Bose–Hubbard model on the honeycomb lattice with second neighbours at fixed chemical potential: moment bootstrap

Each site of the infinite honeycomb lattice with second neighbours (short bonds to first and long bonds to second neighbours) holds any number of bosons, n = b†b. A site has 3 short bonds and 6 long bonds.
H = −Σ_short (b_i†b_j + h.c.) − ½ Σ_long (b_i†b_j + h.c.) + 8 Σ n_i(n_i − 1) − 3 Σ n_i.
Bound e, the lowest energy per site over all particle numbers.

Bounds and proved ranges are rounded outwards (lower ends down, upper ends up). Gaps come from the rounded bounds.

For a first lower bound, dropping (b_i − b_j)†(b_i − b_j) ≥ 0 from every bond leaves 8n(n − 1) − 9n on each site. For n = 0, 1, 2, … this convex function starts 0, −9, −2, 21, so e ≥ −9.

Trial states give the upper bounds −4.605 from a mean-field product with ⟨n⟩ = 0.90 and |⟨b⟩| = 0.79; −4.643 from a product of clusters of 4 sites.

The bootstrap works with the moments of a large periodic lattice's ground state, which stays a ground state when averaged over the space group, complex conjugation and the global phase. Let 1 be a neighbour of site 0 across a short bond and 2 be a neighbour across a long bond, and average over the choices. Then
e = −3⟨n⟩ + 8⟨b†²b²⟩ − 3⟨b₀†b₁⟩ − 3⟨b₀†b₂⟩.
Minimizing this under constraints that the ground state obeys gives a lower bound. For any operators O, the matrix ⟨O†O′⟩ is positive (positivity), and ⟨[H, O]⟩ = 0 (stationarity). As no O can lower the energy, the matrix G(O, O′) = ½⟨O†[H, O′] + O′†[H, O]⟩ is positive too (stability). For example,
G(b, b) = 3⟨n⟩ − 16⟨b†²b²⟩ + 3⟨b₀†b₁⟩ + 3⟨b₀†b₂⟩
G(b†, b†) = −3 + 29⟨n⟩ + 16⟨b†²b²⟩ − 3⟨b₀†b₁⟩ − 3⟨b₀†b₂⟩
G(n, n) = 3⟨b₀†b₁⟩ + 3⟨b₀†b₂⟩
G(b², b²) = −10⟨b†²b²⟩ − 32⟨b†³b³⟩ + 6⟨b₀†²b₀b₁⟩ + 6⟨b₀†²b₀b₂⟩
G(b†b², b†b²) = −13⟨b†²b²⟩ − 45⟨b†³b³⟩ − 16⟨b†⁴b⁴⟩ + 6⟨b₀†²b₀b₁⟩ + 6⟨b₀†²b₀b₂⟩ + 3⟨b₀†³b₀²b₁⟩ + 3⟨b₀†³b₀²b₂⟩
G(b†², b†²) = 20 + 232⟨n⟩ + 202⟨b†²b²⟩ + 32⟨b†³b³⟩ − 12⟨b₀†b₁⟩ − 12⟨b₀†b₂⟩ − 6⟨b₀†²b₀b₁⟩ − 6⟨b₀†²b₀b₂⟩
G(b, b†b²) = −13⟨b†²b²⟩ − 16⟨b†³b³⟩ + 3⟨b₀†²b₀b₁⟩ + 3⟨b₀†²b₀b₂⟩

The first rung is positivity for the operators 1, b₀², b₀³, and b, b† and n on site 0 and its 9 neighbours. Later rungs add stationarity and stability, which grow with the moments in use, and these groups of operators with their adjoints (not counting any that the first rung has):
hops (18 operators): b_i†b_j, n_j on bonds at site 0
cubics (92 operators): b_i, n_i b_i, n_i b_j, b_i†b_j² on the hops' bonds
pairs (37 operators): b_i², b_i b_j there
quartics (55 operators): b_i†²b_i², b_i†²b_i b_j, n_i n_j there
integers: ⟨O†(n₀ − m)(n₀ − m − 1)O′⟩ is positive, for m = 0…3 and O of degree 2 or less
Each dual certificate is checked in interval arithmetic. Its residual is controlled by a priori bounds ⟨b†ᵏbᵏ⟩ ≤ 1.6, 0.88, 0.55, 0.43, … for k = 1, 2, …, which follow from G(bᵏ, bᵏ) ≥ 0.

Each row keeps the earlier constraints. Where there was a choice, the first column shows the gap that each candidate would leave, and the best was taken. Gaps to −4.643 are relative to the size of the best trial state's hopping energy, which is 3.80.
gap if added | added | moments | largest matrix | e ≥ | gap | seconds (other candidates excluded)
– | first rung | 15 | 11 | −9.032 | 116% | 0.03
– | stationarity and stability | 27 | 11 | −9.032 | 116% | 0.04
hops 23%, cubics 17%, pairs 115%, quartics 93%, integers 115% | cubics | 179 | 56 | −5.288 | 17% | 0.2
hops 12%, pairs 16%, quartics 13%, integers 13% | hops | 335 | 56 | −5.109 | 12% | 0.5
pairs 11%, quartics 9.3%, integers 10% | quartics | 2051 | 84 | −4.995 | 9.3% | 21
pairs 8.8%, integers 8.6% | integers | 2051 | 84 | −4.971 | 8.6% | 22
– | pairs | 2051 | 84 | −4.967 | 8.5% | 25
The last rung has 117 stationarity equations. Its gap is 16% without stability, 11% without hops, 10%* without quartics, 9.4% without cubics, 8.8% without integers, 8.6% without pairs and 8.6% without stationarity. An asterisk means that the solver stalled short of the optimum, and the entry is the best that was certified with those constraints or some of them.

Some optimal moments of the first and last rungs follow. They are uncertified, and quantities at an optimum use their unrounded values. Extremizing a moment on the last rung, with the energy held below the best trial state's, proves a range for it. A dash marks a first-rung moment that isn't in e, or a range that wasn't calculated.
moment | first rung | last rung | proved range
⟨n⟩ | 1.06 | 0.92 | 0.80 to 1.03
⟨b†²b²⟩ | 0.07 | 0.22 | 0.12 to 0.29
⟨b₀†b₁⟩ | 1.06 | 0.66 | 0.49 to 0.73
⟨b₀†b₂⟩ | 1.063 | 0.650 | –
⟨n₀n₁⟩ | – | 0.807 | –
⟨b†³b³⟩ | – | 0.021 | –
At the last optimum, G(b, b†b²)² ≤ G(b, b) G(b†b², b†b²) reads 1.02² ≤ 3.22 × 0.821. The bounds leave open whether the density is exactly 1. Maximizing e under the same constraints, with no trial state, gives e ≤ −2.782. In all, −4.967 ≤ e ≤ −4.643. Fitted to the last rung's moments, the operator A ≈ b₀ + 1.16n₀b₀ − 0.24 Σ_short b_j + 0.016 Σ_long b_j + 0.04n₀ Σ_short b_j + 0.023n₀ Σ_long b_j − 0.47 Σ_short n_j b_j − 0.16 Σ_long n_j b_j has ⟨A†A⟩ = 0.00064 before rounding, against 0.92 for its first term alone, so its square is a nearly tight constraint.

With stationarity, stability, cubics, hops and quartics added, at other chemical potentials:
coefficient of Σ n | e ≥ | trial state's e | ⟨n⟩
5 | −0.127 | −0.073 | 0.07 to 0.24
1 | −1.84 | −1.61 | 0.48 to 0.75
−7 | −9.09 | −8.72 | 1.00 to 1.28
−11 | −14.21 | −13.77 | 1.25 to 1.55